Weighted clusters for the spin-1 bilinear-biquadratic model on the staggered dimer cubic lattice, J = (−1, −0.2, −0.4), b = 2

Spins 1 sit on the infinite staggered dimer cubic lattice. Its 3D cell has two sites (A1, A2), and A2(−1,1,1) is A2 shifted by (−1,1,1) cells. Each cell's six bonds form three symmetry classes:
class 1, J₁ = −1: A1–A2 (making dimers)
class 2, J₂ = −0.2: A1–A2(−1,1,1) (making dimers)
class 3, J₃ = −0.4: A1–A2(−1,0,0), A1–A2(0,0,1), A1–A2(−1,1,0), A1–A2(0,1,1) (making sheets)
H = Σ J [Sᵢ·Sⱼ + b (Sᵢ·Sⱼ)²] counts each bond once, with b = 2 and ħ = 1. Bound the ground-state energy per site, e.

Bounds are rounded outwards (lower ones down, upper ones up), and a tiny safety margin can shift even round values. Unless stated otherwise, gaps and percentages come from the printed numbers.

Let c₁, c₂, c₃ be the means of ⟨S·S⟩ over each class and q₁, q₂, q₃ those of ⟨(S·S)²⟩ over each class. Then e = −0.5 c₁ − 0.1 c₂ − 0.8 c₃ − q₁ − 0.2 q₂ − 1.6 q₃. One bond has S·S = −2, −1, 1 at total spin 0, 1, 2, with levels −6, −1, −3 in class 1; −1.2, −0.2, −0.6 in class 2; −2.4, −0.4, −1.2 in class 3. Term by term, e ≥ −(1/2) × 6 − (1/2) × 1.2 − 2 × 2.4 = −8.4000.

Any state bounds e from above. These repeat a unit along the given cell vectors, perhaps with commuting or disjoint gates on top, so that interval arithmetic can evaluate them on the infinite lattice.
optimized unit | repeated by | e ≤
two unentangled spins | (1,0,0) (0,1,0) (0,0,1) | −5.6 + 10⁻⁶
two 10-site clusters | (2,1,1) (2,−2,0) (1,0,2) | −5.7824
one 10-site cluster joined by two 3-site and two 2-site gates | (2,−1,0) (1,1,1) (1,0,2) | −5.8008

For Anderson's cluster bound, spread one cell's total couplings, −1 for c₁, −0.2 for c₂, −1.6 for c₃, −2 for q₁, −0.4 for q₂ and −3.2 for q₃, over the matching terms in a cluster, to make an operator W. Averaged over its symmetry copies, ⟨W⟩ = 2e in the ground state, so e ≥ λ/2 for its lowest eigenvalue λ. The weights can be tuned, and other terms added with weights that cancel over equivalent places, since neither changes that average. These are five of 26 clusters tried with tuned weights, each the best trade-off of bound and simplicity in its size range, except IV, picked as a weaker contrast:
I, a square with one of its 16 neighbours: A1, A2, A1(1,0,0), A2(0,1,1), A1(0,−1,−1)
II, a class-3 bond with four of its ten neighbours: A1, A2(−1,0,0), A1(−1,0,0), A2(−1,1,1), A1(0,−1,0), A1(−1,0,−1)
III, A1 with its six neighbours and one further site: A1, A2(−1,1,1), A2, A1(−1,1,1), A2(−1,0,0), A2(0,0,1), A2(−1,1,0), A2(0,1,1)
IV, a square with four of its 16 neighbours: A1, A2, A1(1,0,0), A2(0,1,1), A2(−1,0,0), A1(0,−1,−1), A1(1,−1,−1), A2(−1,1,1)
V, a class-3 bond with eight of its ten neighbours: A1, A2(−1,0,0), A1(0,−1,−1), A2(−1,1,1), A2, A1(−1,0,0), A1(0,−1,0), A2(0,0,1), A1(−1,0,−1), A2(−1,1,0)

The table has certified lower bounds on e, with the number of free weights in brackets. The gap is from a row's best bound to the best trial state's energy, relative to 2.0675, that state's depth below the infinite-temperature energy −56/15.
cluster | sites | bonds by class | equal weights | tuned weights | added pair terms | added four-site terms | gap | seconds
I | 5 | 1+1+3 | −6.4143 | −6.3808 (4) | −6.3603 (8) | −6.3603 (9) | 27% | <0.1
II | 6 | 1+1+4 | −6.3452 | −6.3099 (4) | −6.2988 (8) | −6.2988 (9) | 24% | 0.2
III | 8 | 2+1+4 | −6.4049 | −6.1575 (2) | −6.1551 (6) | none free | 17% | 0.3
IV | 8 | 1+4+4 | −6.2670 | −6.2069 (2) | −6.1761 (4) | none free | 18% | 0.5
V | 10 | 2+2+9 | −6.3246 | −6.0820 (6) | −6.0625 (12) | not run | 13% | 11
On V, tuned weights close 46% of the gap from −6.3246 and added pair terms 3.7%.

Number the sites of V from 1 to 10. Each row's terms share its weight evenly.
for | terms | equal weight | mean in a ground state of that W | tuned weight
c₁ | 1–5, 2–6 | −1 | −1.257 | −1
c₂ | 1–4, 2–3 | −0.2 | −0.259 | −0.2
c₃ | 1–2 | −8/45 | −0.132 | −1.6
c₃ | 1–8, 1–10, 2–7, 2–9 | −32/45 | −0.180 | −0.1
c₃ | 3–5, 4–6 | −16/45 | −0.552 | −0.1
c₃ | 7–8, 9–10 | −16/45 | −1.502 | 0.2
q₁ | 1–5, 2–6 | −2 | 3.231 | −2
q₂ | 1–4, 2–3 | −0.4 | 2.082 | −0.4
q₃ | 1–2 | −16/45 | 1.854 | −2.1
q₃ | 1–8, 1–10, 2–7, 2–9 | −64/45 | 1.892 | −1.1
q₃ | 3–5, 4–6 | −32/45 | 2.406 | −0.2
q₃ | 7–8, 9–10 | −32/45 | 3.495 | 0.2
Equal weights let q₃ be 1.854 on 1–2 but 3.495 on the equivalent 7–8. Tuning gives these two terms the weights −2.1 and 0.10, and both means become 2.195 in a mixture of the tuned W's lowest states. For total Sᶻ = 0, 1, 2, 3, 4, W's lowest levels are −12.1680, −12.1545, −12.1267, −12.0631, −12.0048, and no other sector goes below the least of them. With these rounded weights, interval Cholesky factorization proves W ≥ −12.1680, so e ≥ −6.0840. The table's −6.0820 comes from a separate certificate, with the weights tuned to seven decimals.

That optimum still tells apart operators that the lattice makes equivalent. Added terms equalize the sets (a) and (b) in turn.
set | added terms | mean just before its turn | weight
(a) | (S·S)² on 1–3, 2–4 | 1.925 | −0.48
(a) | (S·S)² on 1–6, 2–5 | 2.075 | 0.15
(a) | (S·S)² on 3–7, 3–9, 4–8, 4–10 | 2.301 | 0.14
(a) | (S·S)² on 5–8, 5–10, 6–7, 6–9 | 2.060 | 0.19
(b) | S·S on 1–3, 2–4 | −0.067 | −0.17
(b) | S·S on 1–6, 2–5 | −0.070 | −0.15
(b) | S·S on 3–7, 3–9, 4–8, 4–10 | −0.024 | 0.11
(b) | S·S on 5–8, 5–10, 6–7, 6–9 | −0.052 | 0.21
The twelve earlier weights are now −1, −0.2, −2.22, 0.02, 0.47, 0.13, −2, −0.4, −2.62, −1.14, 0.42, 0.14. With this rounding, W ≥ −12.1280, so e ≥ −6.0640, a gain of 0.02. With unrounded weights, the two steps bring 86% and 14% of the gain. The table's −6.0625 comes from a separate certificate, with the weights tuned to seven decimals.

The best lower bound is the table's entry for V with added pair terms, whose certificate isn't printed. So −6.0625 ≤ e ≤ −5.8008, which is 0.2008 to 0.4625 below the unentangled state's −5.6. Diagonalizing 12 sites with periods (2,−1,0) (1,0,2) (1,−2,0) gives an uncertified −5.9910.
uncertified mean | optimum of cluster V | best trial state | difference × coefficient in e
c₁ | −0.8054 | −0.6687 | −0.0684
c₂ | −0.1209 | −0.0147 | −0.0106
c₃ | −0.2883 | −0.0918 | −0.1572
q₁ | 2.7891 | 2.6553 | 0.1338
q₂ | 2.0145 | 1.9019 | 0.0225
q₃ | 2.1974 | 1.9840 | 0.3414
The last column adds up to 0.2615, which differs from cluster V's gap of 0.2617 owing to rounding.

Retuning cluster III, without added terms, at other values of b gives these bounds, beside some of its uncertified means:
b | e ≥ | q₁ | q₂ | q₃
0.5 | −2.1001 | 1.00 | 1.00 | 1.00
1 | −2.8001 | 1.79 | 1.79 | 1.79
1.5 | −4.4560 | 2.78 | 2.03 | 2.23
2.5 | −7.8728 | 3.07 | 1.88 | 2.14
3 | −9.5941 | 3.14 | 1.85 | 2.12
4 | −13.0449 | 3.21 | 1.81 | 2.09
Used as a trial state at another b, the original ground state has energy e + (−0.5 q₁ − 0.1 q₂ − 0.8 q₃)(b − 2), which can't be below that row's bound. Since e ≤ −5.8008, b = 4 gives 0.5 q₁ + 0.1 q₂ + 0.8 q₃ ≤ (−13.0449 + 5.8008)/(−2) ≤ 3.623 and b = 1 gives 0.5 q₁ + 0.1 q₂ + 0.8 q₃ ≥ (−2.8001 + 5.8008)/1 ≥ 3.000.